A Schur complement for the transverse-field Ising model on a graph of five sites and seven bonds

The bonds ⟨ij⟩ are 1–2, 1–3, 1–4, 2–5, 3–4, 3–5, 4–5. With Pauli matrices, H = Σ J ZᵢZⱼ − Σ h Xᵢ. Enclose the lowest eigenvalue E₀ for
  (a) J = 1 on 1–2, 2–5 and −1 elsewhere; h = 1
  (b) J = −1; h = 1 on sites 1, 5 and 2 elsewhere

Bounds, including intermediate ones, are rounded outwards (lower ones down, upper ones up). Percentages come from the rounded numbers as printed.

(a) No off-diagonal element is positive, so by Perron–Frobenius some ground state is nonnegative and has every symmetry. Up to the site permutations (1 5) and (3 4), and flipping all spins, the amplitudes (with their weights) are ψ₁ on ↑↑↑↑↑ (2), ψ₂ on ↓↑↑↑↑ (4), ψ₃ on ↑↓↑↑↑ (2), ψ₄ on ↑↑↓↑↑ (4), ψ₅ on ↓↓↑↑↑ (4), ψ₆ on ↓↑↓↑↑ (8), ψ₇ on ↓↑↑↑↓ (2), ψ₈ on ↑↓↓↑↑ (4), ψ₉ on ↑↑↓↓↑ (2). The weight w counts the configurations that share an amplitude. H is symmetric for the squared norm Σ wψ², and ⟨H⟩ = Σ wψ(Hψ)/Σ wψ². On the amplitudes, H acts as
  (Hψ)₁ = −3ψ₁ − 2ψ₂ − ψ₃ − 2ψ₄
  (Hψ)₂ = −ψ₁ − ψ₂ − ψ₅ − 2ψ₆ − ψ₇
  (Hψ)₃ = −ψ₁ − 7ψ₃ − 2ψ₅ − 2ψ₈
  (Hψ)₄ = −ψ₁ + 3ψ₄ − 2ψ₆ − ψ₈ − ψ₉
  (Hψ)₅ = −ψ₂ − ψ₃ − ψ₅ − 2ψ₆ − ψ₉
  (Hψ)₆ = −ψ₂ − ψ₄ − ψ₅ − ψ₈
  (Hψ)₇ = −2ψ₂ + ψ₇ − 2ψ₈ − ψ₉
  (Hψ)₈ = −ψ₃ − ψ₄ − 2ψ₆ − ψ₇ − ψ₈
  (Hψ)₉ = −2ψ₄ − 2ψ₅ − ψ₇ + 5ψ₉

Single out ψ₃, which has the lowest diagonal entry. Call its index a, and write Hₐₖ for the coefficient of ψₖ in (Hψ)ₐ. The block Q of the other amplitudes has no positive off-diagonal element. So for any positive vector u, it exceeds the diagonal matrix of the ratios dₖ = (Qu)ₖ/uₖ by a sum of squares. Eliminating those amplitudes then proves H ≥ E, if E is below every dₖ and Σₖ HₐₖHₖₐ/(dₖ − E) ≤ Hₐₐ − E. With u = (1, …, 1) the ratios are −7, −6, −2, −5, −4, −4, −5, 0, and E = −8.78 passes:
  1/(−7 + 8.78) + 2/(−5 + 8.78) + 2/(−5 + 8.78) ≤ 1.6200 ≤ −7 + 8.78 = 1.78.

With u = (11, 4, 3, 7, 3, 3, 7, 2) the ratios are −47/11, −31/4, −17/3, −19/7, −7, −7, −19/7, −13/2, and E = −8.03 passes:
  1/(−47/11 + 8.03) + 2/(−19/7 + 8.03) + 2/(−19/7 + 8.03) ≤ 1.0187 ≤ −7 + 8.03 = 1.03.

For an upper bound, ψ = (8, 3, 29, 2, 5, 2, 2, 5, 1) has Hψ = (−63, −22, −231, −12, −42, −15, −15, −42, −11) and ⟨H⟩ = (−1008 − 264 − 13398 − 96 − 840 − 240 − 60 − 840 − 22)/(128 + 36 + 1682 + 16 + 100 + 32 + 8 + 100 + 2) = −2096/263 ≤ −7.9695. Second-order perturbation theory, Hₐₐ − Σₖ HₐₖHₖₐ/(Hₖₖ − Hₐₐ), gives −7 − 1/4 − 1/3 − 1/3 ≈ −7.917, provably too high.

Hence −8.03 ≤ E₀ ≤ −7.9695, a gap of 6.2% of the trial energy's depth below the best unsymmetrized configuration (at −7). Numerically (uncertified) E₀ ≈ −7.9773, so the lower bound has 87% of the slack.

(b) Now
  (Hψ)₁ = −7ψ₁ − 2ψ₂ − 2ψ₃ − 4ψ₄
  (Hψ)₂ = −ψ₁ − ψ₂ − 2ψ₅ − 4ψ₆ − ψ₇
  (Hψ)₃ = −2ψ₁ − 3ψ₃ − 2ψ₅ − 4ψ₈
  (Hψ)₄ = −2ψ₁ − ψ₄ − 2ψ₆ − 2ψ₈ − 2ψ₉
  (Hψ)₅ = −2ψ₂ − ψ₃ − ψ₅ − 4ψ₆ − ψ₉
  (Hψ)₆ = −2ψ₂ − ψ₄ − 2ψ₅ − ψ₆ − ψ₈
  (Hψ)₇ = −2ψ₂ + 5ψ₇ − 4ψ₈ − 2ψ₉
  (Hψ)₈ = −2ψ₃ − 2ψ₄ − 2ψ₆ − 2ψ₇ + 3ψ₈
  (Hψ)₉ = −4ψ₄ − 2ψ₅ − 2ψ₇ + ψ₉

Single out ψ₁. With u = (1, …, 1) the ratios are −8, −9, −7, −9, −7, −3, −5, −7, and E = −11.28 passes:
  2/(−8 + 11.28) + 4/(−9 + 11.28) + 8/(−7 + 11.28) ≤ 4.2334 ≤ −7 + 11.28 = 4.28.

With u = (9, 16, 12, 8, 6, 4, 6, 7) the ratios are −53/9, −11/2, −25/6, −73/8, −29/3, −9, −29/3, −65/7, and E = −9.84 passes:
  2/(−53/9 + 9.84) + 4/(−11/2 + 9.84) + 8/(−25/6 + 9.84) ≤ 2.8380 ≤ −7 + 9.84 = 2.84.

For an upper bound, ψ = (20, 5, 9, 7, 4, 3, 2, 3, 4) has Hψ = (−196, −47, −87, −67, −39, −31, −20, −33, −36) and ⟨H⟩ = (−7840 − 940 − 1566 − 1876 − 624 − 744 − 80 − 396 − 288)/(800 + 100 + 162 + 196 + 64 + 72 + 8 + 36 + 32) = −7177/735 ≤ −9.7646. Second-order perturbation theory gives −7 − 1/3 − 1 − 4/3 ≈ −9.667, provably too high.

Hence −9.84 ≤ E₀ ≤ −9.7646, a gap of 2.7% of the trial energy's depth below the best unsymmetrized configuration (at −7). Numerically E₀ ≈ −9.7719, so the lower bound has 90% of the slack.